Sturmian bounds for HeH₂³⁺ as a bent triatomic

Nuclei 1–3, of charges 1, 2, 1, are fixed in the xy plane with R₁₂ = 1.5, R₂₃ = 2.25 and an angle of 150° at 2, which the x axis bisects. An electron in ℝ³, at distances r₁, r₂, r₃ from them, has H = −½Δ − 1/r₁ − 2/r₂ − 1/r₃ in atomic units. We enclose its ground energy E.

Bounds are rounded outwards (lower ones down, upper ones up), and the ratios Mv/v up for E's lower bound and down for its upper one. Gaps and percentages of −E come from the printed bounds.

The point group is Cs, and no two sites are equivalent. The table gives the distances Rᵢⱼ, the potential of the other charges Zⱼ, and ⟨H⟩ (rounded up) in each nucleus's own 1s orbital. Distances, overlaps and matrices are shown rounded, but used unrounded.
site | to 1 | to 2 | to 3 | Σ Zⱼ/Rᵢⱼ | 1s energy
1 | 0 | 1.5 | 3.63 | 1.61 | −1.94
2 | 1.5 | 0 | 2.25 | 1.11 | −3.10
3 | 3.63 | 2.25 | 0 | 1.16 | −1.63
Site 2 gives E ≤ −3.10, and merging all 4 units of charge gives E ≥ −8.

In the inner product of −½Δ + k²/2, k/rᵢ = Σₙ Pᵢₙ/n, where Pᵢₙ projects on the n² Sturmians of shell n about site i (hydrogen orbitals, all with exponent k). So H ≥ −k²/2 exactly when K = Σ ZᵢPᵢₙ/n is at most k (Birman–Schwinger). Past shell N, replacing 1/n by 1/(N+1) raises K and gives a lower bound on E, while replacing it by 0 gives an upper bound. As Σₙ Pᵢₙ = 1, either leaves a finite matrix.

For N = 1, K ≤ 2 + ½Σ ZᵢPᵢ₁, and that sum's nonzero eigenvalues are those of Mᵢⱼ = S(Rᵢⱼ)Zⱼ, with the overlap S(R) = (1+kR)e^(−kR). For a positive v, the top one lies between the least and greatest (Mv)ᵢ/vᵢ (Collatz–Wielandt). At k = 3.05, S(1.5) = 0.057, S(2.25) = 0.0082 and the rest are under 0.0005. Here are M and a v:
M | 1 | 2 | 3 | v | Mv/v
1 | 1 | 0.115 | <0.001 | 1 | 1.116
2 | 0.057 | 2 | 0.008 | 1 | 2.066
3 | <0.001 | 0.016 | 1 | 1 | 1.017
So K ≤ 2 + 2.066/2 ≤ 3.05, and E ≥ −4.65125.
For the upper bound, K ≥ Σ ZᵢPᵢ₁. At k = 2.05, S(1.5) = 0.188, S(2.25) = 0.056 and S(3.63) = 0.0050. Here are M and a v:
M | 1 | 2 | 3 | v | Mv/v
1 | 1 | 0.376 | 0.005 | 1 | 2.129
2 | 0.188 | 2 | 0.056 | 3 | 2.062
3 | 0.005 | 0.111 | 1 | 0 | –
So K reaches 2.062 ≥ 2.05, and E ≤ −2.10125.

More shells, with k tuned, give these bounds in interval arithmetic. Only functions invariant under Cs are needed, as the ground state is positive.
N | functions | tail 4/(N+1) | lower | upper | gap/(−E) | time
1 | 3 | 2 | −4.52 | −2.14 | 76% | 10 ms
2 | 12 | 4/3 | −3.64 | −2.44 | 38% | 10 ms
3 | 30 | 1 | −3.35 | −2.73 | 20% | 10 ms
4 | 60 | 4/5 | −3.24 | −2.92 | 10% | 20 ms
6 | 168 | 4/7 | −3.17 | −3.05 | 3.8% | 40 ms
8 | 360 | 4/9 | −3.146 | −3.093 | 1.7% | 80 ms
12 | 1092 | 4/13 | −3.134 | −3.113 | 0.67% | 1.0 s
14 | 1680 | 4/15 | −3.131 | −3.117 | 0.45% | 2.5 s
From N = 8 to 14 the gap falls like N^−2.4. The upper bound passes site 2's −3.10 by N = 12. An uncertified Ritz calculation in 174 Gaussians gives −3.126.

A cut only misprices the weight beyond it. Here, uncertified, are the N = 14 trial state's weights ⟨Pᵢₙ⟩ in percent, the Gaussians' ⟨1/rᵢ⟩ = −∂E/∂Zᵢ, and the same derivative of the N = 2 lower bound.
site | n=1 | 2 | 3 | 4 | 5 | 6 | n>6 | ⟨1/rᵢ⟩ | at N=2
1 | 6.2 | 21.6 | 33.3 | 16.2 | 7.0 | 3.8 | 11.9 | 0.718 | 0.954
2 | 93.6 | 5.6 | 0.5 | 0.1 | 0.1 | <0.1 | 0.1 | 1.98 | 2.53
3 | 0.3 | 2.9 | 13.9 | 27.7 | 20.6 | 9.6 | 25.0 | 0.438 | 0.855
So ⟨−½Δ⟩ ≈ −3.126 + 0.718 + 2×1.98 + 0.438 ≈ 2.0. Cutting only some sites from 8 shells to 2 drops the lower bound from −3.146 to −3.436 for {3} (9.3% of −E), −3.291 for {1} (4.7%) and −3.149 for {2} (0.096%).

Changing the charge of {3}, at N = 8:
charge | E
0.25 | [−2.813, −2.784]
0.5 | [−2.923, −2.886]
0.75 | [−3.035, −2.989]
1 | [−3.146, −3.093]
1.25 | [−3.259, −3.199]
1.5 | [−3.374, −3.307]
E is concave in it, with slope −⟨1/r₃⟩. So the chords from 1 to 0.25 and 1.5 prove 0.37 ≤ ⟨1/r₃⟩ ≤ 0.562.